Temple and Lehmann bounds for a potential that changes its power in the s wave

In the continuum in three dimensions, H = −∇² + V(r) (ħ = 1, mass ½), with V(r) = 4r⁴/(1 + r²). Bound the lowest level E with ℓ = 0, using N-term polynomials in r times r e^(−1.75r) or in r² times r e^(−0.9r²) as reduced radial functions. Errors are relative to the kinetic energy.

Bounds are rounded outwards (lower ones down, upper ones up), and Temple's parameter ρ is rounded down. Errors and the gap come from the printed numbers.

Temple's bound, E ≥ ⟨H⟩ − σ²/(ρ − ⟨H⟩) with σ² = ⟨H²⟩ − ⟨H⟩², follows from (H − E)(H − ρ) ≥ 0. It needs a ρ above ⟨H⟩ and no higher than the rest of this sector's spectrum. Interval arithmetic shows V ≥ −1.666 + 3.4969r². That harmonic potential, a constant plus b²r² with b = 1.87, adds b(4n + 3) to that constant for n nodes. It therefore has its second level at −1.666 + 1.87·7 ≈ 11.424, so take ρ = 11.4. For reference, node counting gives 4.45534917 < E < 4.45534918, with a kinetic energy near 2.62. The tables give the N-term Ritz upper bound, that state's variance and Temple bound, and Lehmann's lower bound. Brackets give errors from the middle of the node count's interval.

For u = r e^(−1.75r), Hu/u = 3.5/r − 3.0625 + 4r⁴/(1 + r²). ⟨1/r⟩ = 7/4 = 1.75 and ⟨r⁴/(1 + r²)⟩ ≈ 0.596656, so ⟨H⟩ ≈ 5.44912. The square is 12.25/r² − 21.4375/r + 9.37890625 + 28r³/(1 + r²) − 24.5r⁴/(1 + r²) + 16r⁸/(1 + r²)², so ⟨H²⟩ ≈ 75.031 − 37.516 + 9.379 + 12.176 − 14.618 + 22.433 ≈ 66.885 and σ² ≈ 37.192. Temple subtracts 37.192/5.9509 ≈ 6.250.
With u normalized and ru added, the matrices of 1, H and H² are S ≈ [[1, 0.857143], [0.857143, 0.979592]], H ≈ [[5.44912, 4.73329], [4.73329, 8.20938]] and G ≈ [[66.8849, 34.6183], [34.6183, 133.699]]. From the unrounded entries, Ritz's equation is λ² − 22.1851λ + 91.1805 ≈ 0. Lehmann's bound, the best Temple bound in the span, is the root below ρ of det(G − ρH − λ(H − ρS)), here λ² − 57.5401λ + 23.5142 ≈ 0.
N | Ritz | its σ² | its Temple bound | Lehmann
1 | 5.45 (38%) | 37.2 | −0.81 (201%) | −0.81 (201%)
2 | 5.45 (38%) | 38.3 | −0.99 (208%) | 0.41 (154%)
3 | 4.761 (12%) | 9.94 | 3.26 (46%) | 3.81 (25%)
4 | 4.534 (3.0%) | 7.43 | 3.45 (38%) | 4.19 (10%)
6 | 4.497 (1.6%) | 3.46 | 3.99 (18%) | 4.32 (5.2%)
8 | 4.4607 (0.20%) | 1.19 | 4.28 (6.7%) | 4.423 (1.2%)
At N = 8 (2.1 s), the Ritz state's innermost 1% of probability carries 80% of σ², and its outermost 1% carries 8%.

For u = r e^(−0.9r²), Hu/u = 5.4 − 3.24r² + 4r⁴/(1 + r²). ⟨r²⟩ = 5/6 ≈ 0.833333333 and ⟨r⁴/(1 + r²)⟩ ≈ 0.440944186, so ⟨H⟩ ≈ 4.4637767. The square is 29.16 − 34.992r² + 10.4976r⁴ + 43.2r⁴/(1 + r²) − 25.92r⁶/(1 + r²) + 16r⁸/(1 + r²)², so ⟨H²⟩ ≈ 29.16000 − 29.16000 + 12.15000 + 19.04879 − 18.57073 + 7.40468 ≈ 20.03274 and σ² ≈ 0.10744. Temple subtracts 0.10744/6.9362 ≈ 0.01549.
Adding r²u gives S ≈ [[1, 0.833333], [0.833333, 1.15741]], H ≈ [[4.46378, 3.61585], [3.61585, 8.42787]] and G ≈ [[20.0327, 15.0052], [15.0052, 76.5695]]. From the unrounded entries, Ritz's equation is λ² − 16.34657λ + 53.01881 ≈ 0. Lehmann's is λ² − 16.73676λ + 54.66374 ≈ 0.
N | Ritz | its σ² | its Temple bound | Lehmann
1 | 4.46378 (0.32%) | 0.1074 | 4.4482 (0.27%) | 4.4482 (0.27%)
2 | 4.4607 (0.20%) | 0.0848 | 4.4484 (0.27%) | 4.4484 (0.27%)
3 | 4.45612 (0.029%) | 0.0181 | 4.4535 (0.071%) | 4.4535 (0.071%)
4 | 4.45548 (0.0050%) | 0.00389 | 4.45491 (0.017%) | 4.45492 (0.016%)
6 | 4.4553556 (0.00025%) | 0.000304 | 4.455311 (0.0015%) | 4.455311 (0.0015%)
8 | 4.45534978 (0.000023%) | 0.0000375 | 4.4553443 (0.00019%) | 4.4553443 (0.00019%)
At N = 8 (1.7 s), the Ritz state's innermost 1% of probability carries 12% of σ², and its outermost 1% carries 32%. The node count's ρ = 11.87 would take Lehmann's bound to 4.4553451 (0.00016%).

With ρ = 11.4, the tables give at best 4.4553443 ≤ E ≤ 4.45534978, a gap of 0.00021%.